The dipole polarizability of a Coulomb well with a repulsive 1/r² core, in two dimensions

One particle moves in the 2D continuum with H = −½∇² + V and V = 2/r² − 5/(2r). The positive function ψ = r² exp(−r) solves Hψ = Eψ with E = −1/2, and so is the ground state. For W = r cos φ, bound α = 2⟨Wψ|(H − E)⁻¹|Wψ⟩/⟨ψ|ψ⟩ from both sides, using only averages in ψ. Bounds are rounded outwards. Widths are taken from the printed bounds; other table entries, intermediate steps and diagnostics use unrounded values.

As an exception, percentages come from the printed numbers.

The density ψ² has ⟨r⟩ = 3, ⟨r²⟩ = 21/2, ⟨r³⟩ = 42 and ⟨r⁴⟩ = 189. With u = rψ′/ψ, ⟨u²⟩ = 5/2, ⟨u²r⟩ = 12 and ⟨u²r²⟩ = 63, and by parts ⟨2urᵏ⟩ = −(k + 2)⟨rᵏ⟩. The angular factor Y = cos φ has mean square 1/2, and −r²∇²Y = Y.

For a trial response Fψ, the energy above E is ½⟨|∇F|²⟩, so Hylleraas's principle reads α ≥ ⟨4FW − |∇F|²⟩. With F = f(r)Y this is (1/2)⟨4fr − f′² − f²/r²⟩. The best multiple of r gives Kirkwood's α ≥ (1/2)×21²/2 = 441/4 ≈ 110.2. Adding r² gives the matrix [2, 9; 9, 105/2] and source v = (21, 84), so f = 231r/16 − 7r²/8 and α ≥ (1/2)×(3675/16) = 3675/32 ≈ 114.84.

From above, take any flow J that carries the induced charge, −∇·(ψ²J) = 2ψ²W. Then ⟨4FW − |∇F|²⟩ = ⟨|J|² − |J − ∇F|²⟩, so α ≤ ⟨|J|²⟩ (Thomson's principle), with no need for a gap. For J = aY r̂ + br∇Y, any a(r) fixes b = 2r² + ra′ + (1 + 2u)a, and α ≤ (1/2)⟨a² + b²⟩. A purely angular flow gives α ≤ 2⟨r⁴⟩ = 378. For a = c, the bound is (1/2)[756 − 2×63c + Bc²], with B = 4×(5/2) − 2 = 8. At c = 63/8 it is α ≤ 2079/16 ≈ 130.0. Two terms have B = [8, 30; 30, 273/2] and the source 3v, so a = 693/128 + 21r/32 and α ≤ 31941/256 ≈ 124.77.

With n terms on each side (powers 1, 2, 3, 4, … in f, and one lower in a):
n | ms | α ≥ | α ≤ | width/α
1 | 2 | 110 | 130 | 16%
2 | 3 | 114.8 | 124.8 | 8.1%
3 | 3 | 119.5 | 124.4 | 4.0%
4 | 5 | 121.6 | 124.2 | 2.1%
6 | 13 | 123.17 | 124.07 | 0.73%
8 | 18 | 123.66 | 124.04 | 0.31%
12 | 37 | 123.922 | 124.021 | 0.080%

Before rounding, the width is exactly ⟨|J − ∇F|²⟩. The flow accounts for 30% of it at n = 1 and 8.3% at n = 2. Kirkwood's value, 441/4, is 11% too low. Read backwards with the last row, Unsöld's α ≤ 2⟨W²⟩/Δ limits the gap Δ from E to this channel's spectrum to at most 0.08474. The continuum is 1/2 above E, so the channel holds a bound state.